Lower bounds from smaller clusters, for charges (−1, −1, −2, +3) of masses (1.5, 1.5, 1.5, 1) in a plane

Four point charges move in a continuous plane, with H = Σ pᵢ²/2mᵢ + Σᵢ<ⱼ qᵢqⱼ/rᵢⱼ and ħ = 1. Particles 1 to 4 have charges −1, −1, −2, +3 and masses 1.5, 1.5, 1.5, 1. E is the bottom of the spectrum, at zero total momentum, with identical particles symmetric in space. Labels such as 14 name groups of particles. Bound E by splitting H.

Bounds are rounded outwards (lower ones down, upper ones up), with each ν in the sums over pairs rounded down. Gaps, and percentages of them, come from the printed numbers.

If H is split into pieces, E is at least the sum of their ground energies. An attraction −g/r with kinetic energy νk²/2, where the momentum k is conjugate to the separation, has the ground energy −2g²/ν. An isolated pair has ν = 1/mᵢ + 1/mⱼ:
attracting pairs | g | ν | energy alone
14, 24 | 3 | 5/3 | −10.8
34 | 6 | 5/3 | −43.2

Drop the repulsions (12, 13, 23) and divide each particle's kinetic energy equally among its attractions. Rounded down, the pairs get ν₁₄ = ν₂₄ = ν₃₄ = 1, so E ≥ −2[2 × 9/1 + 36/1] = −108.00. Better, particle 4 gives 0.08 to 14, 0.09 to 24 and 0.83 to 34. Then ν₁₄ = 0.7466; ν₂₄ = 0.7566; ν₃₄ = 1.496, and E ≥ −2[9/0.7466 + 9/0.7566 + 36/1.496] ≥ −96.03.

At zero total momentum p₁ can be eliminated, and any combination Σcₙpₙ with cⱼ − cᵢ = 1 (and c₁ = 0) is conjugate to the separation of i and j. A semidefinite program picks
k₁₄ = 0.73p₂ + 0.82p₃ + p₄, ν₁₄ = 1.251
k₂₄ = −0.73p₂ + 0.09p₃ + 0.27p₄, ν₂₄ = 1.251
k₃₄ = −0.55p₃ + 0.45p₄, ν₃₄ = 1.582
To three decimals, Σνk² is 1.333p₂² + 1.33p₃² + 1.663p₄² + 1.333p₂·p₃ + 1.333p₂·p₄ + 1.329p₃·p₄, and twice the kinetic energy is 1.333p₂² + 1.333p₃² + 1.667p₄² + 1.333p₂·p₃ + 1.333p₂·p₄ + 1.333p₃·p₄. Unrounded, the latter minus the former is positive semidefinite. So E ≥ −2[2 × 9/1.251 + 36/1.582] ≥ −74.29.

A triple can also keep part of a repulsion. Each takes a positive part of the kinetic form, which fixes its three ν (rounded here, with their shares of the isolated values; the rest of each is spent in triples that lack that pair). Its energy is at least inf (hφ)/φ for its Hamiltonian h and any φ > 0 (Barta). Here log φ is a polynomial of 255 terms in compactified distances, and Bernstein expansions verify the infimum. With optimized shares:
124: potential −0.84/r₁₄ − 0.84/r₂₄ + 1/r₁₂, with ν₁₄ = 0.5640 (34%), ν₂₄ = 0.5640 (34%), ν₁₂ = 0.3474 (26%). Its pair 14 alone would have −2.502, and the triple is above −2.622.
134 (and likewise 234): potential −2.16/r₁₄ − 3/r₃₄ + 2/r₁₃, with ν₁₄ = 0.9609 (58%), ν₃₄ = 0.8323 (50%), ν₁₃ = 0.5303 (40%). Its pair 34 alone would have −21.63, and the triple is above −22.314.
So E ≥ −2.622 − 2 × 22.314 ≥ −47.25.

From above, 200 correlated Gaussians give E ≤ −46.07, in ball arithmetic. Relative to that energy:
pieces | E ≥ | gap | seconds
pairs, equal shares | −108.00 | 134% | –
pairs, tuned shares | −96.03 | 108% | –
pairs, mixed momenta | −74.29 | 61% | 0.02
triples | −47.25 | 2.6% | 100
Thus −47.25 ≤ E ≤ −46.07, from the row for triples. Triples close 96% of the gap that pairs leave.

The rest is uncertified. The triples' own trial energies add up to −46.90, so up to about 30% of their gap comes from bounding them, and the rest from the splitting. With the repulsions dropped, the best triples would give about −72.7. In the Gaussian state the repulsion is 1.52 (12) and 11.6 (13, 23), or 46% of the pairs' gap of 28.22. Each triple's mean in that state exceeds its bound. The last column is the loss, relative to |E|, of the best splitting without that triple and its copies.
triple | mean | excess, over all copies | loss without it
124 | −2.327 | 0.295 | 4.5%
134 (×2) | −21.874 | 0.880 | 46%

The relaxations' optimal ⟨1/r⟩, beside the Gaussian state's:
pairs | coupling | pairs' optimum | triples' optimum | Gaussians
12 | +1 | dropped | 1.5 | 1.52
13, 23 | +2 | dropped | 3.0 | 2.90
14, 24 | −3 | 9.59 | 4.0 | 3.42
34 | −6 | 15.2 | 14 | 14.1